Raising a lower bound with T1 and T2 operators, a few at a time: 6 electrons in 5 orbitals of formamidine

Formamidine (CH₄N₂, SMILES NC=N, with its heavy atoms numbered from the left). Bond lengths in Å: C–N3 1.26; C–H6 1.09. We keep 6 electrons in 5 localized RHF/cc-pVDZ orbitals, and freeze the other 18. Filled in the mean field: 1 = σ(C–H6), 2 = p(N1), 3 = π(C–N3). Empty: 4 = πx*(C–N3), 5 = σ*(C–H6).

Let a_p and b_p remove an up and a down electron from orbital p, and E_pq = a_p†a_q + b_p†b_q. Then H = Σ h_pq E_pq + ½ Σ (pq|rs) (E_pq E_rs − δ_qr E_ps) is defined by these rounded integrals, with h_pq = h_qp and (pq|rs) = (qp|rs) = (rs|pq). Any others are set to zero. That can drop small repulsion integrals, apart from their mean field, which we add to h. With that and the rounding, this H is only a model of the active space. Energies are in millihartree.
h11 = −2704, h22 = −2171, h33 = −2171, h44 = −1997, h55 = −1784, h14 = −3, h15 = −238, h23 = −129, h24 = −64, h34 = −221, h45 = 2
(11|11) = 714, (11|22) = 291, (11|33) = 356, (11|44) = 429, (11|55) = 646, (22|22) = 613, (22|33) = 264, (22|44) = 344, (22|55) = 290, (33|33) = 524, (33|44) = 483, (33|55) = 359, (44|44) = 518, (44|55) = 429, (55|55) = 639
(12|12) = 2, (13|13) = 13, (14|14) = 30, (15|15) = 154, (23|23) = 9, (24|24) = 50, (25|25) = 2, (34|34) = 134, (35|35) = 9, (45|45) = 22
(11|12) = −2, (11|15) = 15, (11|23) = 26, (11|24) = 42, (11|34) = 97, (22|14) = 2, (22|15) = 47, (22|23) = 9, (22|24) = −95, (22|34) = 54, (33|15) = 70, (33|23) = −10, (33|24) = 58, (33|34) = −58, (44|15) = 98, (44|23) = 9, (44|24) = 45, (44|34) = 16, (55|15) = 7, (55|23) = 25, (55|24) = 41, (55|34) = 91
(12|13) = 4, (12|14) = 7, (12|25) = 2, (12|35) = 3, (12|45) = 6, (13|14) = 19, (13|25) = 3, (13|35) = 9, (13|45) = 14, (14|25) = 5, (14|35) = 13, (14|45) = 23, (15|23) = 10, (15|24) = 15, (15|34) = 35, (23|24) = 4, (23|34) = 32, (24|34) = −5, (25|35) = 3, (25|45) = 5, (35|45) = 13

E₀ is the lowest energy of this finite-basis H for 6 electrons with total spin 0. ⟨H⟩ is linear in the moments γ_pq = ⟨E_pq⟩ and Γ(pq|rs) = ⟨E_pq E_rs⟩ − δ_qr γ_ps, the spin-free one- and two-electron reduced density matrices (RDMs). As H is real, we can take the state to be real, with γ_pq = γ_qp and Γ(pq|rs) = Γ(rs|pq) = Γ(qp|sr). Minimizing ⟨H⟩ over all values of the moments that meet a chosen set of necessary conditions is a semidefinite program, and gives a lower bound (the variational 2-RDM method, or bootstrap).

Our operators are the excitations E_pq, the triplet excitations M_pq = √6 b_p†a_q, the singlet pairs S_pq = b_q a_p + b_p a_q, the triplet pairs T_pq = √6 a_q a_p, the hole pairs S† and T†, and c_p = √2 a_p and c†. The square roots only clear fractions. Averaging a state over all directions of its spin leaves γ and Γ unchanged, so we always do so, for trial states too. Then γ and Γ determine the averages of our operators' products, through ⟨a_p†a_q⟩ = γ_pq/2, ⟨a_p†b_r†b_s a_q⟩ = [2Γ(pq|rs) + Γ(ps|rq)]/6 and ⟨a_p†a_r†a_s a_q⟩ = [Γ(pq|rs) − Γ(ps|rq)]/6, and the same with a and b exchanged.

The N-representability conditions that we impose are:
- Sum rules, two for the number of electrons and one for the total spin: Σ γ_pp = 6, Σ_r Γ(pq|rr) = 5γ_pq and Σ_r Γ(pr|rq) = −γ_pq.
- The square O†O has ⟨O†O⟩ ≥ 0 for every real combination O of the operators in a chosen basis, so that their moment matrix ⟨A†B⟩ is positive semidefinite. It has a block for each type of operator, and the constant 1 counts as type E. Complete blocks give the P (S, T), Q (S†, T†) and G (E, M) conditions.

For a cubic operator O, the three-body terms cancel in the anticommutator {O†, O} = O†O + OO†, which we take as its square. So ⟨{O†, O}⟩ ≥ 0 is one more condition on the same moments (Erdahl). Cubic operators in the basis get blocks of their own, with entries ⟨{A†, B}⟩. The blocks Ec and Ma hold the products E_pq c_r (spin 1/2) and M_pq a_r (spin 3/2), and if complete they give the T2 condition. Sc and Ta hold S_pq c_r (spin 1/2) and T_pq a_r (spin 3/2), and give T1. Not all are independent, as S_pq c_r + S_qr c_p + S_rp c_q = 0.

This H is small enough to diagonalize, so we do that first. To make a trial state, we take the main kets of the exact lowest state, and optimize and round their amplitudes. This trial state, which we don't normalize, gives an upper bound. In its kets, pq creates the singlet pair a_p†b_q† + a_q†b_p†, and pp creates a_p†b_p†.
ψ = 1000|11 22 33⟩ − 161|11 22 44⟩ − 85|22 33 55⟩ − 36|11 33 44⟩ + 25|11 22 34⟩ − 20|11 23 44⟩ + 16|13 22 45⟩ − 16|22 33 44⟩ + 15|22 44 55⟩ − 8|15 24 33⟩ − 7|15 22 34⟩ − 4|11 24 33⟩ + 4|15 22 44⟩ − 3|11 22 55⟩ − 3|14 25 33⟩ + 3|33 44 55⟩ + 2|11 23 55⟩ + 2|15 23 44⟩ + 2|15 33 44⟩ − 2|22 34 55⟩
Its energy is U ≈ −8684.783, and its correlation energy, counted from its first ket, is 40. The orbitals hold 1.98, 2.00, 1.95, 0.06 and 0.02 electrons, each rounded separately. By the gap we mean U minus the lower bound, and by a gain or loss a rise or fall of the lower bound. We also use E₀ to judge our progress and decide when to stop.

We start with every linear and quadratic operator in the basis. The bound is then −8686.322.

At each step we look for single operators or small groups that would rule out the current minimizer, and shortlist them, mainly by cheap estimates that use ψ. We try each candidate by solving again, and keep the one that raises the bound most per operator. Those that we show or work through are picked afterwards: the winner, and a sample that favours large gains and violations. Choices are made before rounding, and ties or very near ties are broken arbitrarily. Gains, losses and computed bounds follow from the rounded gaps, so a very small gain or loss shows as zero. Moments, matrix entries, weights and other diagnostics are each rounded from unrounded values, so they can disagree in the last digits, or show as zero when small. Numbers are computed in floating point unless they are called proved. Proved bounds are rounded outwards, and the windows between them come from the printed numbers, as do percentages. By the minimizer we mean the optimal moments, taken near their analytic centre if they aren't unique.

The dual solution is a certificate: it writes ⟨H⟩ as the bound plus nonnegative terms, such as weighted squares. A term's slack is its value in ψ, so the slacks add up to the gap and show where the bound, or ψ, falls short. In a tight certificate, an operator's square can therefore have a large weight only if the operator nearly annihilates ψ. A certificate's split into squares isn't unique, so squares that we quote in different places can come from different splits. If a square averages to −v at the minimizer, forcing it up to zero should raise the bound by about kv²/2, where k is its stiffness. A new operator often gains more than that, since it allows other squares too. One extra solve gives the stiffness of every square: 1/k = gᵀ(∇²Φ)⁻¹g, where g is the gradient of that average with respect to the independent moments, and Φ = −μ Σ log det is the interior-point solver's barrier, summed over the blocks and scalar inequalities, at the central path's point with μ = gap/200.

Step 1. The gap is 1.539. We try 22 candidates, and show 11.
Slack in each block or other part of the certificate, leaving out any that rounds to zero: E 0.79, M 0.35, S 0.04, S† 0.20, T† 0.16.
Terms with most slack, taking at most one from each block: the square of E21 + 0.99 E45 + 0.65 E31 − 0.54 E13 + … with weight 48 has 0.46; the square of M11 + 0.41 M33 + 0.34 M55 − 0.3 M34 + … with weight 102 has 0.28; the square of T34† + 0.13 T15† + 0.12 T24† − 0.05 T23† + … with weight 128 has 0.15.
(a) The minimizer has Γ(13|45) = −0.024 (−0.018 in ψ; coefficient 28 in ⟨H⟩, counting every term with this moment). For A = E31c5, B = E45c5 and C = E13c5,
⟨{A†, A}⟩ = 2γ33 + Γ(11|55) + 2Γ(13|31) − Γ(33|55) = 0.0032
⟨{A†, B}⟩ = Γ(13|45) = −0.024, ⟨{B†, B}⟩ = γ44 − Γ(44|55) + Γ(55|55) = 0.067
⟨{A†, C}⟩ = 2Γ(13|13) = 0.011, ⟨{B†, C}⟩ = Γ(13|54) = 0.00, ⟨{C†, C}⟩ = 2γ11 − Γ(11|55) + 2Γ(13|31) + Γ(33|55) = 0.13
So O = A + 0.3B − 0.1C has ⟨{O†, O}⟩ = −0.0061, against 0.0019 in ψ.
Adding E13c5, E31c5 and E45c5 would give the enlarged matrix the lowest eigenvalue −0.0057, whose eigenvector's square has stiffness 40000, which suggests a gain of 0.65. They gain 0.526, though none of them helps alone.
(b) The minimizer has Γ(13|45) = −0.024 (−0.018 in ψ; coefficient 28 in ⟨H⟩). For A = M11a5, B = M13a4 and C = M31a4,
⟨{A†, A}⟩ = 3γ11 − 3Γ(11|11) − Γ(11|55) − 2Γ(15|51) = 0.000
⟨{A†, B}⟩ = Γ(13|54) − Γ(14|53) = 0.000, ⟨{B†, B}⟩ = 3γ11 − 2Γ(11|33) − 2Γ(11|44) − Γ(13|31) − Γ(14|41) + Γ(33|44) − Γ(34|43) = 0.001
⟨{A†, C}⟩ = −2Γ(13|45) − Γ(15|43) = 0.033, ⟨{B†, C}⟩ = −3Γ(13|13) = −0.017, ⟨{C†, C}⟩ = 3γ33 − 2Γ(11|33) + Γ(11|44) − Γ(13|31) − Γ(14|41) − 2Γ(33|44) − Γ(34|43) = 0.19
So O = A − 0.4B − 0.2C has ⟨{O†, O}⟩ = −0.0082, against 0.0010 in ψ.
Adding M11a5, M13a4 and M31a4 would give eigenvalue −0.0068 and stiffness 55000, so we expect 1.3. They gain 0.736, and separately they gain 0.002, 0.000 and 0.000.
(c) The minimizer has Γ(13|45) = −0.024 (−0.018 in ψ; coefficient 28 in ⟨H⟩). For A = M11a5 and B = M31a4,
⟨{A†, A}⟩ = 3γ11 − 3Γ(11|11) − Γ(11|55) − 2Γ(15|51) = −0.0002
⟨{A†, B}⟩ = −2Γ(13|45) − Γ(15|43) = 0.033, ⟨{B†, B}⟩ = 3γ33 − 2Γ(11|33) + Γ(11|44) − Γ(13|31) − Γ(14|41) − 2Γ(33|44) − Γ(34|43) = 0.19
So O = A − 0.2B has ⟨{O†, O}⟩ = −0.0058, against 0.0019 in ψ.
Adding M11a5 and M31a4 would give eigenvalue −0.0057 and stiffness 46000, so we expect 0.75. They gain 0.478, and separately they gain 0.002 and 0.000.
Gains from other candidates: E31c1, E41c5 and E45c1 → 0.440; E41c5 → 0.054; M11a5, M31a4 and M33a5 → 0.487; M13a5, M31a5 and M33a4 → 0.548; S11c4 and S13c5 → 0.344; S14c5 → 0.067; S35c1 → 0.006; S55c1 → 0.006.
We keep M11a5, M13a4 and M31a4.

Step 2. The gap is 0.803. We try 38 candidates, and show 10.
Terms with most slack: the square of E15 − 0.96 E55 − 0.96 E11 + 1.71 + … with weight 110 has 0.18; the square of M11a5 − 0.47 M13a4 − 0.17 M31a4 with weight 122 has 0.07.
(a) The minimizer has Γ(11|55) = 0.0010 (0.0019 in ψ) and γ55 = 0.0169 (0.0163 in ψ). For A = S11c5 and B = S33c5,
⟨{A†, A}⟩ = 8 − 8γ11 − 4γ55 + 4Γ(11|11) + 4Γ(11|55) = −0.0016
⟨{A†, B}⟩ = 4Γ(13|13) = 0.023, ⟨{B†, B}⟩ = 8 − 8γ33 − 4γ55 + 4Γ(33|33) + 4Γ(33|55) = 0.26
So O = A − 0.1B has ⟨{O†, O}⟩ = −0.0036, against 0.00030 in ψ.
Adding S11c5 and S33c5 would give eigenvalue −0.0037 and stiffness 19000, so we expect 0.13. They gain 0.151, and separately they gain 0.018 and 0.000.
(b) The minimizer has Γ(13|45) = −0.0198 (−0.0180 in ψ; coefficient 28 in ⟨H⟩). For A = M11a5, B = M13a4, C = M31a4 and D = M41a2,
⟨{A†, A}⟩ = 3γ11 − 3Γ(11|11) − Γ(11|55) − 2Γ(15|51) = 0.00383
⟨{A†, B}⟩ = Γ(13|54) − Γ(14|53) = −0.00106, ⟨{B†, B}⟩ = 3γ11 − 2Γ(11|33) − 2Γ(11|44) − Γ(13|31) − Γ(14|41) + Γ(33|44) − Γ(34|43) = 0.0041
⟨{A†, C}⟩ = −2Γ(13|45) − Γ(15|43) = 0.02501, ⟨{B†, C}⟩ = −3Γ(13|13) = −0.0173, ⟨{C†, C}⟩ = 3γ33 − 2Γ(11|33) + Γ(11|44) − Γ(13|31) − Γ(14|41) − 2Γ(33|44) − Γ(34|43) = 0.1912
⟨{A†, D}⟩ = −2Γ(14|25) − Γ(15|24) = 0.027, ⟨{B†, D}⟩ = 0, ⟨{C†, D}⟩ = −3Γ(24|34) = −0.119, ⟨{D†, D}⟩ = 3γ44 + Γ(11|22) − 2Γ(11|44) − Γ(12|21) − Γ(14|41) − 2Γ(22|44) − Γ(24|42) = 5.79
So O = A − 0.4B − 0.18C − 0.01D has ⟨{O†, O}⟩ = −0.00036, against 0.00051 in ψ.
Adding M41a2 would give eigenvalue −0.00032 and stiffness 700000, so we expect 0.036. It gains 0.040.
(c) The minimizer has Γ(11|55) = 0.0010 (0.0019 in ψ) and γ55 = 0.0169 (0.0163 in ψ). For A = S11c5 and B = S44c5,
⟨{A†, A}⟩ = 8 − 8γ11 − 4γ55 + 4Γ(11|11) + 4Γ(11|55) = −0.0016
⟨{A†, B}⟩ = 4Γ(14|14) = −0.15, ⟨{B†, B}⟩ = 8 − 8γ44 − 4γ55 + 4Γ(44|44) + 4Γ(44|55) = 7.71
So O = A + 0.02B has ⟨{O†, O}⟩ = −0.0045, against 0.00024 in ψ.
Adding S11c5 and S44c5 would give eigenvalue −0.0047 and stiffness 15000, so we expect 0.17. They gain 0.210, and separately they gain 0.018 and 0.000.
Gains from other candidates: M11a4 and M31a5 → 0.023; M14a5 → 0.005; M21a3 → 0.016; M21a4 → 0.043; M22a5 → 0.030; M41a5 → 0.002; S11c5 → 0.018.
We keep S11c5 and S44c5. To see why S11c5 and S44c5 go together, note that (S11c5)†|22 33 44⟩ = (S44c5)†|11 22 33⟩. These kets have amplitudes −16 and 1000 in ψ, so they cancel in the adjoint of S11c5 + 0.016 S44c5. Its square averages to 0.00012 in ψ, against 0.0021 for S11c5 alone. The new certificate has S44c5 in the square of S11c5 + 0.016 S44c5, with weight 91, and its cross terms with S44c5 supply 12 of the coefficient 30 of Γ(14|14) in ⟨H⟩.

Step 3. The gap is 0.593. We try 52 candidates, and show 11.
Terms with most slack: the square of E21 + 0.6 E45 + 0.5 E15 + 0.37 E31 + … with weight 48 has 0.14; the square of M11a5 − 0.28 M13a4 − 0.15 M31a4 with weight 138 has 0.07; the square of T34† + 0.74 T15† + 0.33 T24† + … with weight 66 has 0.038.
(a) The minimizer has Γ(11|35) = −0.007 (0.000 in ψ; coefficient 0 in ⟨H⟩) and Γ(13|45) = −0.0191 (−0.0180 in ψ; coefficient 28 in ⟨H⟩). For A = M11a5, B = M13a4, C = M31a4 and D = M53a5,
⟨{A†, A}⟩ = 3γ11 − 3Γ(11|11) − Γ(11|55) − 2Γ(15|51) = 0.003175
⟨{A†, B}⟩ = Γ(13|54) − Γ(14|53) = −0.00159, ⟨{B†, B}⟩ = 3γ11 − 2Γ(11|33) − 2Γ(11|44) − Γ(13|31) − Γ(14|41) + Γ(33|44) − Γ(34|43) = 0.00337
⟨{A†, C}⟩ = −2Γ(13|45) − Γ(15|43) = 0.02421, ⟨{B†, C}⟩ = −3Γ(13|13) = −0.01695, ⟨{C†, C}⟩ = 3γ33 − 2Γ(11|33) + Γ(11|44) − Γ(13|31) − Γ(14|41) − 2Γ(33|44) − Γ(34|43) = 0.1935
⟨{A†, D}⟩ = −Γ(11|35) − 2Γ(13|51) = 0.00067, ⟨{B†, D}⟩ = −Γ(14|55) − 2Γ(15|54) = −0.0003, ⟨{C†, D}⟩ = 0, ⟨{D†, D}⟩ = 3γ55 − Γ(33|55) − 2Γ(35|53) − 3Γ(55|55) = 0.0065
So O = A − 0.3B − 0.15C − 0.1D has ⟨{O†, O}⟩ = −0.000089, against 0.00057 in ψ.
Adding M53a5 would give eigenvalue −0.000079 and stiffness 280000, so we expect 0.001. It gains 0.003.
(b) The minimizer has Γ(12|45) = −0.0026 (−0.0011 in ψ; coefficient 12 in ⟨H⟩) and Γ(13|45) = −0.0191 (−0.0180 in ψ; coefficient 28 in ⟨H⟩). For A = M11a5, B = M31a4 and C = M21a4,
⟨{A†, A}⟩ = 3γ11 − 3Γ(11|11) − Γ(11|55) − 2Γ(15|51) = 0.00318
⟨{A†, B}⟩ = −2Γ(13|45) − Γ(15|43) = 0.0242, ⟨{B†, B}⟩ = 3γ33 − 2Γ(11|33) + Γ(11|44) − Γ(13|31) − Γ(14|41) − 2Γ(33|44) − Γ(34|43) = 0.194
⟨{A†, C}⟩ = −2Γ(12|45) − Γ(15|42) = 0.0031, ⟨{B†, C}⟩ = 3γ23 − 2Γ(11|23) − Γ(12|31) − 2Γ(23|44) − Γ(24|43) = −0.026, ⟨{C†, C}⟩ = 3γ22 − 2Γ(11|22) + Γ(11|44) − Γ(12|21) − Γ(14|41) − 2Γ(22|44) − Γ(24|42) = 0.052
So O = A − 0.14B − 0.1C has ⟨{O†, O}⟩ = −0.00062, against 0.00043 in ψ.
Adding M21a4 would give eigenvalue −0.0010 and stiffness 160000, so we expect 0.080. It gains 0.100.
Gains from other candidates: M22a5, M44a5 and M51a5 → 0.049; M31a3 → 0.003; M41a2 → 0.068; M44a5 → 0.022; M44a5 and M51a5 → 0.035; M51a5 → 0.005; S23c5 → 0.023; S25c4 → 0.005; S35c2 → 0.010.
We keep M21a4, which takes two electrons from σ(C–H6) and πx*(C–N3) and puts one into p(N1). Since M21a4 puts an electron into the nearly full p(N1), and its adjoint puts an electron into the nearly full σ(C–H6), both nearly annihilate ψ, and its square averages to only 0.055 there. The new certificate has M21a4 in the square of M11a5 − 0.26 M13a4 − 0.17 M31a4 − 0.1 M21a4, with weight 156, and its cross terms with M21a4 supply all of the coefficient 30 of Γ(15|42) in ⟨H⟩.

Step 4. The gap is 0.493. We try 51 candidates, and show 8.
Slack by part: E 0.249, M 0.030, S 0.045, S† 0.046, T† 0.051, Ma 0.061, Sc 0.011.
(a) The minimizer has γ55 = 0.0168 (0.0163 in ψ) and Γ(12|13) = 0.0004 (−0.0003 in ψ; coefficient 8 in ⟨H⟩). For A = S11c5, B = S23c5 and C = S44c5,
⟨{A†, A}⟩ = 8 − 8γ11 − 4γ55 + 4Γ(11|11) + 4Γ(11|55) = 0.00201
⟨{A†, B}⟩ = 4Γ(12|13) = 0.0018, ⟨{B†, B}⟩ = 4 − 2γ22 − 2γ33 − 2γ55 + 2Γ(22|33) + Γ(22|55) + 2Γ(23|32) + Γ(33|55) = 0.031
⟨{A†, C}⟩ = 4Γ(14|14) = −0.124, ⟨{B†, C}⟩ = 4Γ(24|34) = 0.16, ⟨{C†, C}⟩ = 8 − 8γ44 − 4γ55 + 4Γ(44|44) + 4Γ(44|55) = 7.71
So O = A − 0.2B + 0.02C has ⟨{O†, O}⟩ = −0.00063, against 0.00078 in ψ.
Adding S23c5 would give eigenvalue −0.00067 and stiffness 52000, so we expect 0.012. It gains 0.027.
(b) The minimizer has γ55 = 0.0168 (0.0163 in ψ). For A = S11c5, B = S35c2 and C = S44c5,
⟨{A†, A}⟩ = 8 − 8γ11 − 4γ55 + 4Γ(11|11) + 4Γ(11|55) = 0.00201
⟨{A†, B}⟩ = −2Γ(12|13) = −0.0009, ⟨{B†, B}⟩ = 4 − 2γ22 − 2γ33 − 2γ55 + Γ(22|33) + Γ(22|55) + 2Γ(33|55) + 2Γ(35|53) = 0.028
⟨{A†, C}⟩ = 4Γ(14|14) = −0.1245, ⟨{B†, C}⟩ = −2Γ(24|34) = −0.080, ⟨{C†, C}⟩ = 8 − 8γ44 − 4γ55 + 4Γ(44|44) + 4Γ(44|55) = 7.71
So O = A + 0.1B + 0.017C has ⟨{O†, O}⟩ = −0.00017, against 0.00027 in ψ.
Adding S35c2 would give eigenvalue −0.00018 and stiffness 590000, so we expect 0.010. It gains 0.013.
Gains from other candidates: M41a3 → 0.021; M43a5 and M51a5 → 0.025; M44a5 → 0.003; S11c3 → 0.002; S24c5 and S34c1 → 0.024; S24c5, S34c1 and S44c1 → 0.029.
We keep S23c5, which takes three electrons from p(N1), π(C–N3) and σ*(C–H6). Since S23c5 takes an electron from the nearly empty σ*(C–H6), and its adjoint puts an electron into the nearly full p(N1), both nearly annihilate ψ, and its square averages to only 0.033 there. The new certificate has S23c5 in the square of S11c5 − 0.06 S23c5 + …, with weight 101.

Step 5. The gap is 0.466. We try 51 candidates, and show 8.
(a) The minimizer has Γ(13|45) = −0.0197 (−0.0180 in ψ; coefficient 28 in ⟨H⟩) and Γ(11|55) = 0.0025 (0.0019 in ψ). For A = M11a5, B = M31a4, C = M21a4 and D = M41a3,
⟨{A†, A}⟩ = 3γ11 − 3Γ(11|11) − Γ(11|55) − 2Γ(15|51) = 0.003791
⟨{A†, B}⟩ = −2Γ(13|45) − Γ(15|43) = 0.02525, ⟨{B†, B}⟩ = 3γ33 − 2Γ(11|33) + Γ(11|44) − Γ(13|31) − Γ(14|41) − 2Γ(33|44) − Γ(34|43) = 0.1932
⟨{A†, C}⟩ = −2Γ(12|45) − Γ(15|42) = 0.00093, ⟨{B†, C}⟩ = 3γ23 − 2Γ(11|23) − Γ(12|31) − 2Γ(23|44) − Γ(24|43) = −0.0254, ⟨{C†, C}⟩ = 3γ22 − 2Γ(11|22) + Γ(11|44) − Γ(12|21) − Γ(14|41) − 2Γ(22|44) − Γ(24|42) = 0.0506
⟨{A†, D}⟩ = −2Γ(14|35) − Γ(15|34) = 0.1069, ⟨{B†, D}⟩ = −3Γ(34|34) = 0.942, ⟨{C†, D}⟩ = −3Γ(24|34) = −0.121, ⟨{D†, D}⟩ = 3γ44 + Γ(11|33) − 2Γ(11|44) − Γ(13|31) − Γ(14|41) − 2Γ(33|44) − Γ(34|43) = 5.78
So O = A − 0.2B − 0.09C + 0.014D has ⟨{O†, O}⟩ = −0.00010, against 0.00022 in ψ.
Adding M41a3 would give eigenvalue −0.00017 and stiffness 1100000, so we expect 0.016. It gains 0.021.
(b) The minimizer has γ55 = 0.0168 (0.0163 in ψ). For A = S11c5, B = S34c1 and C = S44c5,
⟨{A†, A}⟩ = 8 − 8γ11 − 4γ55 + 4Γ(11|11) + 4Γ(11|55) = 0.00215
⟨{A†, B}⟩ = −2Γ(13|54) − 2Γ(14|53) = 0.00396, ⟨{B†, B}⟩ = 4 − 2γ11 − 2γ33 − 2γ44 + Γ(11|33) + Γ(11|44) + 2Γ(33|44) + 2Γ(34|43) = 0.0136
⟨{A†, C}⟩ = 4Γ(14|14) = −0.126, ⟨{B†, C}⟩ = 2Γ(15|34) = −0.122, ⟨{C†, C}⟩ = 8 − 8γ44 − 4γ55 + 4Γ(44|44) + 4Γ(44|55) = 7.71
So O = A − 0.2B + 0.014C has ⟨{O†, O}⟩ = −0.00022, against 0.00049 in ψ.
Adding S34c1 would give eigenvalue −0.00026 and stiffness 210000, so we expect 0.007. It gains 0.010.
Gains from other candidates: M12a4, M44a5 and M51a5 → 0.026; M41a2 → 0.019; M44a5 and M51a5 → 0.012; M51a5 → 0.008; S34c5 → 0.001; S45c1 → 0.000.
We keep M41a3, which takes two electrons from σ(C–H6) and π(C–N3) and puts one into πx*(C–N3).

Step 6. The gap is 0.445. We try 51 candidates, and show 10.
add | lowest eigenvector of the enlarged matrix | eigenvalue −v | eigenvector's square in ψ | k | kv²/2 | gain
M12a4 | 0.7 M11a5 − 0.6 M13a4 − 0.3 M12a4 − 0.2 M31a4 + … | −0.00045 | 0.00072 | 23000 | 0.002 | 0.014
M21a2 | 0.9 M11a5 − 0.2 M13a4 − 0.2 M31a4 + 0.2 M21a2 + … | −0.000072 | 0.00034 | 360000 | 0.001 | 0.003
M21a2, M21a3 | 0.8 M21a2 − 0.5 M21a3 + 0.2 M13a4 − 0.04 M11a5 + … | −0.0011 | 0.00074 | 7000 | 0.004 | 0.011
M21a3 | 0.9 M11a5 − 0.3 M13a4 − 0.2 M31a4 + 0.1 M21a3 + … | −0.000089 | 0.00035 | 1100000 | 0.004 | 0.008
M41a2 | M11a5 − 0.2 M31a4 − 0.2 M13a4 − 0.007 M41a2 + … | −0.00021 | 0.00011 | 2200000 | 0.049 | 0.031
M41a5 | 0.9 M11a5 − 0.3 M41a5 − 0.2 M13a4 − 0.2 M31a4 + … | −0.00020 | 0.00037 | 17000 | <0.001 | 0.001
M44a5 | 0.9 M11a5 − 0.3 M13a4 − 0.2 M31a4 − 0.1 M44a5 + … | −0.000036 | 0.00027 | 600000 | <0.001 | 0.001
S11c3 | S11c5 − 0.06 S23c5 + 0.002 S11c3 + … | −0.000043 | 0.00012 | 630000 | 0.001 | 0.001
S14c3 | S11c5 + 0.1 S14c3 − 0.06 S23c5 + … | −0.000069 | 0.00017 | 1000000 | 0.002 | 0.004
S24c5, S55c1 | 0.9 S11c5 + 0.3 S55c1 − 0.3 S24c5 − 0.04 S23c5 + … | −0.00064 | 0.00035 | 65000 | 0.013 | 0.023
We keep M41a2, which takes two electrons from σ(C–H6) and p(N1) and puts one into πx*(C–N3). The new certificate has M41a2 in the square of M11a5 − 0.21 M13a4 − 0.21 M31a4 − 0.006 M41a2 + …, with weight 158, and its cross terms with M41a2 supply 3.9 of the coefficient 10 of Γ(14|25) in ⟨H⟩.

Step 7. The gap is 0.414. We try 51 candidates.
As a check, we then solve for each operator not yet in block Ma, with these gains: M11a2 → 0.001; M11a3 → 0.001; M11a4 → 0.001; M12a3 → 0.002; M12a4 → 0.033; M12a5 → 0.000; M13a5 → 0.000; M14a5 → 0.011; M21a2 → 0.005; M21a3 → 0.008; M21a5 → 0.000; M22a3 → 0.000; M22a4 → 0.000; M22a5 → 0.000; M23a4 → 0.000; M23a5 → 0.001; M24a5 → 0.001; M31a2 → 0.003; M31a3 → 0.001; M31a5 → 0.000; M32a3 → 0.000; M32a4 → 0.000; M32a5 → 0.012; M33a4 → 0.001; M33a5 → 0.000; M34a5 → 0.001; M41a4 → 0.009; M41a5 → 0.002; M42a3 → 0.000; M42a4 → 0.001; M42a5 → 0.000; M43a4 → 0.007; M43a5 → 0.002; M44a5 → 0.000; M51a2 → 0.000; M51a3 → 0.000; M51a4 → 0.004; M51a5 → 0.007; M52a3 → 0.004; M52a4 → 0.001; M52a5 → 0.001; M53a4 → 0.004; M53a5 → 0.005; M54a5 → 0.001.
The best of these is also the best of our candidates. We keep M12a4, which takes two electrons from p(N1) and πx*(C–N3) and puts one into σ(C–H6). The new certificate has M12a4 in the square of M11a5 − 0.21 M31a4 − 0.2 M13a4 − 0.09 M12a4 + …, with weight 160, and its cross terms with M12a4 supply 6.1 of the coefficient 18 of Γ(23|44) in ⟨H⟩.

Step 8. The gap is 0.381. We try 52 candidates, and show 5.
Terms with most slack: the square of E15 − 0.71 E34 − 0.38 E55 + 0.45 + … with weight 200 has 0.12; the square of T34† + 0.68 T15† + 0.45 T24† + … with weight 55 has 0.032.
Gains from some candidates: M14a5 → 0.011; M41a5 → 0.001; M41a5, M53a5 and M54a5 → 0.025; M41a5 and M54a5 → 0.002; S55c1 → 0.011.
A larger group can help where its members can't. So when progress is slow, we may also add many of a block's operators at once, and repeatedly drop those that the certificate needs least. Of the groups along the way that are small enough for one step (never over 14) and keep over 15% of the gain that the pruning starts with, we take the one that gains most per operator. Blocks that are hardly violated or lack fewer than four operators are left out. A dash means that the operators added gain too little to be worth pruning, or that pruning left no such group. In block Ec the pruning starts from only 64 of the missing operators.
block | lowest eigenvalue if complete | missing operators | gain from all | group left by pruning | its gain | per operator
Ec | −0.0049 | 125 | 0.344 | – | – | –
Ma | −0.0044 | 43 | 0.293 | M13a5, M14a5, M21a3, M24a5, M31a2, M31a3, M31a5, M34a5, M41a4, M41a5, M42a5, M43a5, M51a5, M53a5 | 0.219 | 0.016
Sc | −0.0053 | 47 | 0.237 | S11c3, S11c4, S22c3, S22c4, S33c1, S33c2, S33c4, S44c1, S44c3, S55c1 | 0.086 | 0.0086
We keep M13a5, M14a5, M21a3, M24a5, M31a2, M31a3, M31a5, M34a5, M41a4, M41a5, M42a5, M43a5, M51a5 and M53a5.

Step 9. The gap is 0.162. We try 45 candidates.
Terms with most slack: the square of E15 + 0.14 E34 + 0.09 E51 − 0.16 + … with weight 483 has 0.051; the square of S13† + 0.77 S12† − 0.06 S11† + 0.05 S45† + … with weight 43 has 0.015.
As a check, we then solve for each operator not yet in block Ma, with these gains: M11a2 → 0.001; M11a3 → 0.002; M11a4 → 0.011; M12a3 → 0.005; M12a5 → 0.002; M21a2 → 0.000; M21a5 → 0.000; M22a3 → 0.000; M22a4 → 0.000; M22a5 → 0.003; M23a4 → 0.000; M23a5 → 0.002; M32a3 → 0.001; M32a4 → 0.000; M32a5 → 0.003; M33a4 → 0.000; M33a5 → 0.003; M42a3 → 0.000; M42a4 → 0.000; M43a4 → 0.001; M44a5 → 0.016; M51a2 → 0.002; M51a3 → 0.006; M51a4 → 0.000; M52a3 → 0.005; M52a4 → 0.003; M52a5 → 0.002; M53a4 → 0.006; M54a5 → 0.012.
The best of these is also the best of our candidates. We keep M44a5, which takes two electrons from πx*(C–N3) and σ*(C–H6) and puts one into πx*(C–N3). Note that (M44a5)†|11 22 34⟩ = (M34a5)†|11 22 33⟩. These kets have amplitudes 25 and 1000 in ψ, so they cancel in the adjoint of M44a5 − 0.025 M34a5. Its square averages to 0.0010 in ψ, against 0.0046 for M44a5 alone. The new certificate has M44a5 in the square of M44a5 + 0.39 M41a4 + 0.14 M31a3 − 0.09 M13a4 + …, with weight 82.

Step 10. The gap is 0.146. We try 40 candidates, and show 7.
add | eigenvector | −v | in ψ | k | kv²/2 | gain
M11a4 | 0.9 M41a5 − 0.4 M11a4 − 0.2 M53a5 − 0.1 M31a5 + … | −0.00063 | 0.00032 | 49000 | 0.010 | 0.005
M22a5 | 0.6 M31a3 + 0.4 M21a3 − 0.3 M13a4 − 0.2 M22a5 + … | −0.000057 | 0.00027 | 320000 | 0.001 | 0.001
M23a5 | 0.7 M21a3 + 0.5 M31a3 − 0.4 M13a4 + 0.04 M23a5 + … | −0.00013 | 0.00067 | 88000 | 0.001 | 0.003
M33a5 | 0.6 M31a3 + 0.4 M21a3 + 0.3 M11a5 + 0.2 M33a5 + … | −0.000054 | 0.00026 | 370000 | 0.001 | 0.001
M53a4 | 0.8 M44a5 − 0.4 M13a4 + 0.2 M21a3 + 0.2 M53a4 + … | −0.00034 | 0.00039 | 110000 | 0.006 | 0.012
M54a5 | 0.8 M41a5 − 0.6 M54a5 − 0.2 M53a5 − 0.03 M13a5 + … | −0.0010 | 0.00017 | 33000 | 0.017 | 0.005
S33c5 | S11c5 − 0.06 S23c5 − 0.04 S33c5 + … | −0.00011 | 0.000018 | 690000 | 0.004 | 0.004
We keep M53a4, which takes two electrons from π(C–N3) and πx*(C–N3) and puts one into σ*(C–H6). The new certificate has M53a4 in the square of M44a5 − 0.94 M51a5 − 0.58 M13a4 + 0.12 M53a4 + …, with weight 38, and its cross terms with M53a4 supply 5.3 of the coefficient 18 of Γ(13|35) in ⟨H⟩.

Step 11. The gap is 0.134. We try 36 candidates, and show 11.
Slack by part: E 0.048, M 0.010, S 0.005, S† 0.035, T† 0.001, Ma 0.032, Sc 0.003.
(a) For A = M41a5, B = M53a5, C = M52a5 and D = M14a5,
⟨{A†, A}⟩ = 3γ44 − 2Γ(11|44) + Γ(11|55) − Γ(14|41) − Γ(15|51) − 2Γ(44|55) − Γ(45|54) = 0.001606
⟨{A†, B}⟩ = −2Γ(13|54) − Γ(14|53) = 0.00269, ⟨{B†, B}⟩ = 3γ55 − Γ(33|55) − 2Γ(35|53) − 3Γ(55|55) = 0.0069
⟨{A†, C}⟩ = −2Γ(12|54) − Γ(14|52) = 0.00141, ⟨{B†, C}⟩ = −Γ(23|55) − 2Γ(25|53) = 0.0005, ⟨{C†, C}⟩ = 3γ55 − Γ(22|55) − 2Γ(25|52) − 3Γ(55|55) = 0.0058
⟨{A†, D}⟩ = −3Γ(14|14) = 0.0939, ⟨{B†, D}⟩ = −Γ(14|35) − 2Γ(15|34) = 0.134, ⟨{C†, D}⟩ = −Γ(14|25) − 2Γ(15|24) = 0.050, ⟨{D†, D}⟩ = 3γ11 − 2Γ(11|44) − 2Γ(11|55) − Γ(14|41) − Γ(15|51) + Γ(44|55) − Γ(45|54) = 5.78
So O = A − 0.15B − 0.1C − 0.012D has ⟨{O†, O}⟩ = −0.000074, against 0.000023 in ψ.
Adding M52a5 would give eigenvalue −0.000076 and stiffness 680000, so we expect 0.002. It gains 0.005.
(b) The minimizer has γ15 = −0.007 (−0.003 in ψ; coefficient −476 in ⟨H⟩). For A = M41a5, B = M54a5 and C = M14a5,
⟨{A†, A}⟩ = 3γ44 − 2Γ(11|44) + Γ(11|55) − Γ(14|41) − Γ(15|51) − 2Γ(44|55) − Γ(45|54) = 0.00161
⟨{A†, B}⟩ = −3Γ(14|54) = 0.00052, ⟨{B†, B}⟩ = 3γ55 − Γ(44|55) − 2Γ(45|54) − 3Γ(55|55) = 0.0011
⟨{A†, C}⟩ = −3Γ(14|14) = 0.094, ⟨{B†, C}⟩ = 3γ15 − Γ(14|45) − 2Γ(15|44) − 3Γ(15|55) = −0.013, ⟨{C†, C}⟩ = 3γ11 − 2Γ(11|44) − 2Γ(11|55) − Γ(14|41) − Γ(15|51) + Γ(44|55) − Γ(45|54) = 5.78
So O = A − 0.5B − 0.02C has ⟨{O†, O}⟩ = −0.00034, against 0.00043 in ψ.
Adding M54a5 would give eigenvalue −0.00052 and stiffness 17000, so we expect 0.002. It gains 0.003.
Gains from other candidates: M11a2 → 0.002; M11a4 → 0.003; M12a3 → 0.000; M23a4 → 0.000; M23a5 → 0.001; M32a5 → 0.001; M42a4 → 0.001; M51a4 → 0.000; S33c5 → 0.003.
We keep M52a5, which takes two electrons from p(N1) and σ*(C–H6) and puts one into σ*(C–H6).

Step 12. The gap is 0.129. We try 34 candidates, and show 8.
add | eigenvector | −v | in ψ | k | kv²/2 | gain
M11a4 | 0.9 M41a5 − 0.4 M11a4 − 0.2 M53a5 − 0.1 M31a5 + … | −0.00036 | 0.00023 | 31000 | 0.002 | 0.003
M32a5 | 0.8 M21a3 − 0.4 M13a4 + 0.2 M11a5 − 0.1 M32a5 + … | −0.00010 | 0.00088 | 60000 | <0.001 | 0.002
M33a5 | 0.5 M31a3 + 0.4 M21a3 + 0.4 M11a5 + 0.2 M33a5 + … | −0.000045 | 0.00030 | 350000 | <0.001 | 0.001
M43a4 | 0.5 M41a5 − 0.5 M21a3 − 0.4 M51a5 − 0.2 M43a4 + … | −0.000017 | 0.00032 | 130000 | <0.001 | 0.000
M52a4 | 0.9 M44a5 + 0.2 M21a3 − 0.2 M13a4 + 0.03 M52a4 + … | −0.00011 | 0.00020 | 250000 | 0.002 | 0.004
M54a5 | 0.8 M41a5 − 0.6 M54a5 − 0.2 M53a5 − 0.03 M13a5 + … | −0.00062 | 0.00015 | 17000 | 0.003 | 0.003
S24c5, S25c4 | S11c5 − 0.2 S24c5 + 0.2 S25c4 − 0.06 S23c5 + … | −0.00011 | 0.00018 | 360000 | 0.002 | 0.002
S33c5 | S11c5 − 0.06 S23c5 − 0.03 S33c5 + … | −0.000068 | 0.000011 | 810000 | 0.002 | 0.002
We keep M52a4, which takes two electrons from p(N1) and πx*(C–N3) and puts one into σ*(C–H6).

Step 13. The gap is 0.125. We try 36 candidates, and show 6.
add | eigenvector | −v | in ψ | k | kv²/2 | gain
M54a5 | 0.8 M41a5 − 0.6 M54a5 − 0.2 M53a5 + 0.04 M31a5 + … | −0.00060 | 0.00014 | 15000 | 0.003 | 0.003
M11a4 | 0.9 M41a5 − 0.4 M11a4 − 0.2 M53a5 − 0.09 M31a5 + … | −0.00035 | 0.00022 | 27000 | 0.002 | 0.003
M22a5 | 0.4 M31a3 + 0.4 M11a5 − 0.4 M13a4 − 0.2 M22a5 + … | −0.000041 | 0.00025 | 480000 | <0.001 | 0.001
S24c5, S35c4, S45c2 | S11c5 − 0.2 S24c5 + 0.2 S35c4 − 0.1 S45c2 + … | −0.000058 | 0.00010 | 720000 | 0.001 | 0.001
S24c5, S45c2 | S11c5 − 0.2 S24c5 − 0.1 S45c2 − 0.06 S23c5 + … | −0.000035 | 0.00010 | 780000 | <0.001 | 0.000
S33c5 | S11c5 − 0.06 S23c5 − 0.03 S33c5 + … | −0.000068 | 0.0000089 | 810000 | 0.002 | 0.001
We keep M54a5, which takes two electrons from πx*(C–N3) and σ*(C–H6) and puts one into σ*(C–H6).

Step 14. The gap is 0.122. We try 29 candidates, and show 10.
add | eigenvector | −v | in ψ | k | kv²/2 | gain
M12a5 | 0.9 M41a5 − 0.3 M31a5 − 0.2 M53a5 − 0.02 M12a5 + … | −0.0000091 | 0.000022 | 7000000 | <0.001 | 0.001
M22a5, M23a5 | 0.7 M22a5 + 0.5 M21a3 + 0.3 M31a3 − 0.2 M51a5 + … | −0.00030 | 0.00030 | 70000 | 0.003 | 0.007
M23a5, M32a5 | 0.7 M31a3 + 0.6 M32a5 + 0.3 M21a3 − 0.2 M44a5 + … | −0.00026 | 0.00043 | 100000 | 0.003 | 0.008
M23a5, M33a5 | 0.6 M33a5 − 0.5 M21a3 − 0.5 M31a3 + 0.3 M51a5 + … | −0.00024 | 0.00035 | 110000 | 0.003 | 0.007
M32a5 | 0.6 M31a3 − 0.6 M51a5 + 0.5 M21a3 − 0.1 M32a5 + … | −0.000069 | 0.00037 | 180000 | <0.001 | 0.001
M51a4 | 0.9 M41a5 − 0.3 M53a5 − 0.3 M31a5 − 0.03 M51a4 + … | −0.000037 | 0.000037 | 760000 | 0.001 | 0.002
M52a3 | 0.6 M41a4 − 0.5 M11a5 − 0.4 M44a5 − 0.006 M52a3 + … | −0.000020 | 0.00017 | 930000 | <0.001 | 0.001
S13c4 | S11c5 − 0.05 S23c5 + 0.03 S13c4 + … | −0.0000075 | 0.000059 | 1500000 | <0.001 | 0.000
S24c5, S45c2 | S11c5 − 0.1 S24c5 − 0.06 S23c5 − 0.05 S45c2 + … | −0.0000083 | 0.000074 | 1300000 | <0.001 | 0.000
S33c5 | S11c5 − 0.06 S23c5 − 0.03 S33c5 + … | −0.000055 | 0.0000087 | 890000 | 0.001 | 0.001
We keep M23a5 and M32a5.

With 31 operators added, the bound is −8684.897 and the gap is 0.114. We stop here, because little is left to gain in this way.

To judge what completing one block would gain, we can add up kv²/2 over the negative eigenvectors that it would have at the last minimizer:
block | lowest eigenvalue | Σ kv²/2 | gain
Ec | −0.0010 | 0.043 | 0.077
Ma | −0.00027 | 0.004 | 0.026
Sc | −0.00034 | 0.003 | 0.015
Ta | 0 | 0 | 0.000
Completing every cubic block would leave a gap of 0.037.

The sum-of-squares certificate for the conditions that we chose, rounded to rational numbers and verified in exact arithmetic, proves E₀ ≥ −8684.898. These are some of its main squares:
weight | operator | slack
481 | E15 + 0.14 E34 + 0.09 E51 − 0.24 + … | 0.046
158 | S33† − 0.2 S34† + 0.16 S44† + 0.16 S24† + … | 0.006
171 | M41a5 − 0.17 M53a5 − 0.14 M31a5 − 0.07 M52a5 + … | 0.004
119 | M44a5 − 0.31 M31a3 − 0.22 M32a5 − 0.13 M13a4 + … | 0.010
106 | M11a5 − 0.3 M41a4 − 0.23 M13a4 + 0.21 M51a5 + … | 0.005
58 | M51a5 + 0.4 M31a3 − 0.34 M41a4 − 0.28 M43a5 + … | 0.006
Note that S33†|11 22 44⟩ = S44†|11 22 33⟩. These kets have amplitudes −161 and 1000 in ψ, so they cancel in S33† + 0.16 S44†. Its square averages to 0.0002 in ψ, against 0.10 for S33† alone.

With the trial state, we have proved −8684.898 ≤ E₀ ≤ −8684.783, a window of 0.115, or 0.29% of ψ's correlation energy. Our earlier diagonalization gave E₀ ≈ −8684.815, so the lower bound is off by 0.083 and the upper by 0.032.